Stability against breakup of charges (+1, −1, −2, +2, −1) of masses (3, 2, 1.5, 1, 1) in a plane

Five point charges move in a continuous plane, with H = Σ pᵢ²/2mᵢ + Σᵢ<ⱼ qᵢqⱼ/rᵢⱼ and ħ = 1. Particles 1 to 5 have charges +1, −1, −2, +2, −1 and masses 3, 2, 1.5, 1, 1. E is the bottom of the spectrum, at zero total momentum. Labels such as 12 name groups of particles. Is there a bound state, and by how much?

All bounds are rounded outwards (lower ones down, upper ones up). Percentages come from the printed numbers and, except the first trial function's, are rounded down.

By the HVZ theorem the continuum starts at the lowest breakup into two fragments. A trial energy proves binding only against lower bounds on those. A fragment with no attraction counts as 0, and a pair with attraction −g/r and ν = 1/mᵢ + 1/mⱼ has −2g²/ν. Triples are bounded below by a verified local energy (Barta) or by their pairs, and quadruples by a splitting into triples. Upper bounds come from Gaussians or from their own breakups. Rounded outwards:
12: g = 1, ν = 5/6, energy −2.4
13: g = 2, ν = 1, energy −8
15: g = 1, ν = 4/3, energy −1.5
24: g = 2, ν = 1.5, energy [−5.3334, −5.3333]
34: g = 4, ν = 5/3, energy −19.2
45: g = 2, ν = 2, energy −4
123: [−8.0125, −8.0000], not shown to be below its pair 13
124: [−5.3407, −5.3333], not shown to be below its pair 24
125: [−2.4188, −2.4090], at least 0.37% below its pair 12
134: [−19.5428, −19.4174], at least 1.1% below its pair 34
135: [−8.0134, −8.0000], not shown to be below its pair 13
145: [−4.0062, −4.0000], not shown to be below its pair 45
234: [−19.3055, −19.2098], at least 0.051% below its pair 34
245: [−7.2127, −7.1806], at least 34% below its pair 24
345: [−19.2624, −19.2000], not shown to be below its pair 34
1234: [−23.9921, −22.1131]
1235: [−8.0150, −8.0000]
1245: [−8.5957, −7.5427]
1345: [−22.4034, −21.0957]
2345: [−19.3689, −19.2098]

The breakups are:
fragments | their charges | energy
1234 + 5 | 0, −1 | [−23.9921, −22.1131]
125 + 34 | −1, 0 | [−21.6188, −21.6090]
345 + 12 | −1, 0 | [−21.6624, −21.6000]
1345 + 2 | 0, −1 | [−22.4034, −21.0957]
234 + 15 | −1, 0 | [−20.8055, −20.7098]
134 + 25 | +1, −2 | [−19.5428, −19.4174]
2345 + 1 | −2, +1 | [−19.3689, −19.2098]
245 + 13 | 0, −1 | [−15.2127, −15.1806]
135 + 24 | −2, +1 | [−13.3468, −13.3333]
123 + 45 | −2, +1 | [−12.0125, −12.0000]
1235 + 4 | −3, +2 | [−8.0150, −8.0000]
1245 + 3 | +1, −2 | [−8.5957, −7.5427]
124 + 35 | +2, −3 | [−5.3407, −5.3333]
145 + 23 | +2, −3 | [−4.0062, −4.0000]
235 + 14 | −4, +3 | 0
The threshold is in [−23.9921, −22.1131].

A first trial function is exp(−Σ aᵢⱼrᵢⱼ²), with a₁₂ = 2.2, a₁₃ = 0.042, a₁₅ = 0.0060, a₂₄ = 0.019, a₃₄ = 9.0, a₄₅ = 0.011 and the rest zero. Its kinetic energy is Σaν ≈ (2.2 × 5/6 + 0.042 × 1 + 0.0060 × 4/3 + 0.019 × 1.5 + 9.0 × 5/3 + 0.011 × 2) ≈ 16.93. Each ⟨1/r⟩ is √(2π/Ω), where Ω is the pair's resistance in a network of conductances aᵢⱼ: Ω₁₂ = 0.4518, Ω₁₃ = 15.46, Ω₁₄ = 15.50, Ω₁₅ = 65.31, Ω₂₃ = 15.65, Ω₂₄ = 15.68, Ω₂₅ = 65.59, Ω₃₄ = 0.1109, Ω₃₅ = 60.81, Ω₄₅ = 60.75. The potential energy is −3.729 − 2 × 0.6375 + 2 × 0.6367 − 0.3102 + 2 × 0.6336 − 2 × 0.6330 + 0.3095 − 4 × 7.527 + 2 × 0.3214 − 2 × 0.3216 ≈ −33.84. The total, about −16.91, is 30% short of −23.9921.

Sums of such Gaussians, with every aᵢⱼ locally optimized as a random search adds terms, under a growing cap on their widths, give in ball arithmetic the upper bounds U. Margins are relative, and rounded down.
Gaussians | U | margin below −23.9921 | below −22.1131 (no proof) | seconds
1 | −16.95 | −29.4% | −23.4% | 0.1
4 | −21.14 | −11.9% | −4.41% | 0.5
12 | −21.56 | −10.2% | −2.51% | 1.4
35 | −22.0498 | −8.10% | −0.287% | 3.1
100 | −22.1147 | −7.83% | 0.00723% | 6.4
300 | −22.1729 | −7.59% | 0.270% | 27

The best U is 0.060 below the fragments' own upper bound, but two upper bounds prove nothing. Binding stays unproved until 1234 + 5 and 1345 + 2 can be shown to lie above −22.1729. A separate splitting of H into triples gives E ≥ −25.859, so the binding energy is at most 3.75.

In the last trial state (⟨1/r⟩ is rounded so as to raise the energy, and ⟨r⟩ is uncertified):
pairs | qᵢqⱼ | ⟨1/r⟩ | ⟨r⟩ | ⟨r⟩ of the pair alone
12 | −1 | 4.2677 | 0.462 | 0.417
13 | −2 | 4.1589 | 0.551 | 0.250
14 | +2 | 2.8972 | 0.593 | –
15 | −1 | 1.2141 | 1.95 | 0.667
23 | +2 | 2.5291 | 0.656 | –
24 | −2 | 3.1086 | 0.644 | 0.375
25 | +1 | 0.91621 | 2.04 | –
34 | −4 | 8.9700 | 0.229 | 0.208
35 | +2 | 1.0152 | 2.00 | –
45 | −2 | 1.1237 | 2.00 | 0.500